Bounds on the magnetization curve of the spin-1/2 Heisenberg antiferromagnet on a 1/3-depleted body-centred cubic lattice, J = (1, 3/4)

Spins 1/2 sit on an infinite body-centred cubic lattice with 1/3 of its sites removed. Its 3D cell has four sites (A, B1, B2, C), and B1(−1,0,0) is B1 shifted by (−1,0,0) cells. Each cell's eight bonds form two symmetry classes:
class 1, J₁ = 1: A–B1, A–B1(−1,0,0), A–B1(0,1,0), A–B2, A–B2(1,0,0), A–B2(0,−1,0) (making sheets)
class 2, J₂ = 3/4: A–C, A–C(0,0,−1) (making chains)
H = Σ J Sᵢ·Sⱼ − h Σ Sᶻᵢ counts each bond once, with ħ = 1. Bound the ground-state energy per site e at every h ≥ 0, and the field h* at which all spins become polarized.

Decimal bounds and ranges are rounded outwards (lower ends down, upper ends up). Gaps and the trial energy's size come from the rounded bounds.

Let c₁, c₂ be the mean of ⟨S·S⟩ over each class, and m that of ⟨Sᶻ⟩, which by site letter is m = (1/4)m(A) + (1/2)m(B) + (1/4)m(C). Then e = (3/2)c₁ + (3/8)c₂ − hm. A piece with total spin T has Tᶻ ≤ T, so any rising line under its levels, plotted against T, is an operator inequality in Tᶻ. Averaged over the piece's symmetry copies, it holds for these means in any state. S₁, S₂, … are a piece's spins as listed, and a sum of spins shares its letter with its quantum number.

The bond A–B1 has levels −3/4, 1/4 at T = 0, 1, so c₁ ≥ max[−3/4, m(A) + m(B) − 3/4].
The bond A–C likewise gives c₂ ≥ max[−3/4, m(A) + m(C) − 3/4].
(a) On the eight-arm star {A, B1, B2, C, B1(−1,0,0), B1(0,1,0), B2(1,0,0), B2(0,−1,0), C(0,0,−1)}, K = S₂+…+S₉ and T = S₁+K give S₁·K = (1/2)T(T+1) − (1/2)K(K+1) − 3/8. Its lowest level for each T is −1, −3/2, −2, −5/2, 2 at T = 1/2, 3/2, 5/2, 7/2, 9/2, and Tᶻ averages to m(A) + 6m(B) + 2m(C). So
  6c₁ + 2c₂ ≥ max[−5/2, (9/2)m(A) + 27m(B) + 9m(C) − 73/4].
(b) On the three-arm star {A, B1, B2, C}, K = S₂+S₃+S₄ and T = S₁+K give S₁·K = (1/2)T(T+1) − (1/2)K(K+1) − 3/8. Its lowest level for each T is −3/4, −5/4, 3/4 at T = 0, 1, 2, and Tᶻ averages to m(A) + 2m(B) + m(C). So
  2c₁ + c₂ ≥ max[−5/4, 2m(A) + 4m(B) + 2m(C) − 13/4].
(c) On the six-arm star {A, B1, B2, B1(−1,0,0), B1(0,1,0), B2(1,0,0), B2(0,−1,0)}, K = S₂+…+S₇ and T = S₁+K give S₁·K = (1/2)T(T+1) − (1/2)K(K+1) − 3/8. Its lowest level for each T is −1, −3/2, −2, 3/2 at T = 1/2, 3/2, 5/2, 7/2, and Tᶻ averages to m(A) + 6m(B). So
  6c₁ ≥ max[−2, (7/2)m(A) + 21m(B) − 43/4].

Minimizing e under these, with c₁ ≤ 1/4, c₂ ≤ 1/4, |m(A)| ≤ 1/2, |m(B)| ≤ 1/2 and |m(C)| ≤ 1/2, gives a broken line:
h | optimal c₁, c₂ | optimal m(A), m(B), m(C) | e ≥
0 to 3 | −1/3, −1/4 | −1/4, 11/24, 1/2 | −19/32 − (7/24)h
3 to 45/8 | −1/3, 1/12 | 0, 5/12, 1/2 | −15/32 − (1/3)h
above 45/8 | 1/4, 1/4 | 1/2, 1/2, 1/2 | 15/32 − (1/2)h
As e is concave in h, and its slope is at least −1/2, only the corners need proof, each by a positive combination of the inequalities:
  h = 0: e = (3/8)(3c₁ + c₂) + (3/8)c₁ ≥ −15/32 − 1/8 = −19/32
  h = 3: e = (3/8)(2c₁ + c₂ − 2m(A) − 4m(B) − 2m(C)) + (3/4)c₁ ≥ −39/32 − 1/4 = −47/32
  h = 45/8: e = (21/32)(−m(C)) + (21/40)(c₁ − m(A) − m(B)) + (3/8)(2c₁ + c₂ − 2m(A) − 4m(B) − 2m(C)) + (3/160)(12c₁ − 7m(A) − 42m(B)) ≥ −21/64 − 63/160 − 39/32 − 129/320 = −75/32

Trial states give upper bounds. In the cone state the spins have azimuth 0° at A, 180° at B1, 180° at B2, 180° at C in every cell, and one polar angle θ. So e ≤ −(15/32) sin²θ + (15/32) cos²θ − (1/2)h cos θ, which is least at cos θ = (4/15)h, up to 1.
State 1 has A down and the rest up: c₁ = −1/4, c₂ = −1/4 and m = 1/4, so e ≤ −15/32 − (1/4)h.
State 2 has all spins up: c₁ = 1/4, c₂ = 1/4 and m = 1/2, so e ≤ 15/32 − (1/2)h.

The pieces are added one at a time below. Gaps are relative to 0.468, the size of the trial energy at h = 0. The last column is what the inequalities allow once e is at most the trial energy, before that is rounded.
h | e ≥ from bonds | with (a) | with (b) | with (c) | e ≤ | gap | m over its saturated value
0 | −1.407 | −0.657 | −0.657 | −0.594 | −0.468 (state 1) | 27% | ≤ 0.67
1 | −1.657 | −0.957 | −0.957 | −0.886 | −0.718 (state 1) | 36% | 0.25 to 0.71
2 | −1.907 | −1.261 | −1.258 | −1.178 | −0.968 (state 1) | 45% | 0.37 to 0.76
3 | −2.157 | −1.594 | −1.565 | −1.469 | −1.218 (state 1) | 54% | 0.41 to 0.86
4 | −2.407 | −1.928 | −1.873 | −1.803 | −1.531 (state 2) | 58% | 0.46 to 1.00
5 | −2.657 | −2.261 | −2.181 | −2.136 | −2.031 (state 2) | 22% | 0.57 to 1.00

Above h = 45/8 the lower bound equals the polarized state's energy, so h* ≤ 45/8. The cone is lower than that state up to h = 15/4. Small tilts εu, with u = 5, −2, −2, −1 on A, B1, B2, C, do better. As Σ(uᵢ − uⱼ)² is 294 and 72 by class, they change a cell's energy by ε²/2 times hΣSᵢuᵢ² − ΣJSᵢSⱼ(uᵢ − uⱼ)² = 17h − 87, which is negative for h < 87/17. So 5.117 ≤ h* ≤ 5.625.